Two qubits, and one mode with transverse coupling

With Pauli matrices X, Y, Z and an untruncated oscillator a, in units of a's quantum,
H = 0.5Z₁ + Z₂ + a†a + (0.6X₁ + 0.3X₂)(a + a†).
Bound the ground energy E from below, by sums of squares and by constraints on the ground state's moments.

Bounds are rounded outwards (lower ones down, upper ones up). Gaps and percentages come from the printed numbers, unless stated otherwise.

H is real and commutes with Z₁Z₂(−1)^(a†a). A Ritz state with up to 10 quanta gives E ≤ −1.76167992, which is S ≈ 0.262 below the uncoupled level at −1.500. Dropping the square A†A with A = 0.6X₁ + 0.3X₂ + a leaves −0.45 + 0.5Z₁ + Z₂ − 0.36X₁X₂, so E ≥ −1.9926, a gap of 0.88 S.

Any other squares A†A may be dropped too, if what remains acts on the qubits alone. Letting A combine a, a† and qubit operators of the same symmetry gives −1.7835, closing 91% of that gap. Further terms in A, the best pair first, with the runners-up in brackets:
Z₁a and Z₁a†: −1.7648, 99% closed (in their place, the pair with Z₁Z₂a would reach about −1.7656 and that with X₁X₂a −1.7668).
X₁X₂a and X₁X₂a†: −1.76252, 99.6% closed (in their place, the pair with iY₁X₂a would reach about −1.76252 and that with iX₁Y₂a −1.76461).

Pruned and rounded, such a certificate is H = R + Σ Qᵢⱼvᵢ†vⱼ, with Q positive semidefinite and given by its lower triangle:
v = (X₁, iY₁, Z₁X₂, iZ₁Y₂, a, a†, Z₁a, Z₁a†),
Q = [0.309; −0.274, 0.38; 0.011, 0, 0.546; 0, 0.031, −0.5, 0.471; 0.124, −0.094, 0, 0.008, 0.053; 0.077, −0.05, 0, 0.008, 0.033, 0.023; −0.034, 0.36, 0.208, −0.096, 0.024, 0.036, 0.879; −0.078, 0.039, 0.092, −0.096, −0.036, −0.024, −0.033, 0.045].
Expanding reproduces H's terms with oscillators, here up to adjoints:
X₁a: 0.124 + 0.077 + 0.36 + 0.039 = 0.6
X₂a: 0.208 + 0.092 = 0.3
a†a: 0.053 + 0.023 + 0.879 + 0.045 = 1
iY₁a: 0.034 − 0.078 + 0.094 − 0.05 = 0
iY₂a: 0.096 − 0.096 = 0
iZ₁Y₂a: −0.008 + 0.008 = 0
a²: 0.033 − 0.033 = 0
Z₁a²: −0.036 + 0.036 = 0
Z₁a†a: 2·0.024 − 2·0.024 = 0
What remains is R = −1.774, so E ≥ −1.774. This short version closes 95% of the first gap.

Allowing every A that is linear in the oscillator is the same as minimizing ⟨H⟩ over moments of degree 2 with all ⟨A†A⟩ ≥ 0, and gives −1.7616898. An eigenstate also has ⟨[H, O]⟩ = 0, which that optimum violates. For example, with shares from unrounded bounds:
[H, X₁X₂a²] = −0.6X₁a − 1.2X₂a − 2X₁X₂a² + 2iX₁Y₂a² + iY₁X₂a² has the mean −0.0013. Imposed alone, it closes 1.7% of what is left.
A ground state has ⟨O†[H, O]⟩ ≥ 0 as well, since O cannot lower its energy. One case limits the fourth moment:
O = a²: ⟨1.2X₁a†²a + 0.6X₂a†²a + 2a†²a²⟩ ≤ 0.

In the table O runs over the products whose commutator fits the degree, and ⟨Oᵢ†[H, Oⱼ]⟩ is a positive matrix.
constraints | moments | lower bound | gap/S | time
degree 2: squares | 27 | −1.7616898 | 3.8e-5 | 9 ms
and [H, O] | 27 | −1.7616844 | 1.7e-5 | 10 ms
and O†[H, O] | 27 | −1.7616841 | 1.6e-5 | 40 ms
degree 4: squares alone | 65 | −1.7616898 | 3.8e-5 | 20 ms
and O†[H, O] for O = a² | 65 | −1.7616853 | 2.1e-5 | 30 ms
and [H, O] | 65 | −1.7616820 | 7.9e-6 | 40 ms
and O†[H, O] | 65 | −1.76167993* | 3.8e-8 | 0.1 s
*Proved, but the solver was too inaccurate to tell whether these constraints give more.
Squares of degree 4 alone gain nothing, as their quartic terms cannot cancel. The solver's residuals are bounded with the ground state's ‖aᵏψ‖ ≤ 0.9ᵏ, which follows from taking those powers for O. Maximizing ⟨H⟩ under the last row's constraints gives E ≤ −1.7616799 with no trial state.

With ⟨H⟩ held below the Ritz bound, the sixth row encloses these moments of the equal mixture of ground states:
moment | first row's optimum (uncertified) | proved
⟨Z₁⟩ | −0.761 | [−0.7612, −0.7611]
⟨Z₂⟩ | −0.948 | [−0.9476, −0.9475]
⟨X₁a⟩ | −0.434 | [−0.4335, −0.4334]
⟨X₂a⟩ | −0.226 | [−0.2258, −0.2257]
⟨a²⟩ | 0.328 | [0.3277, 0.3278]
⟨a†a⟩ | 0.222 | [0.2220, 0.2221]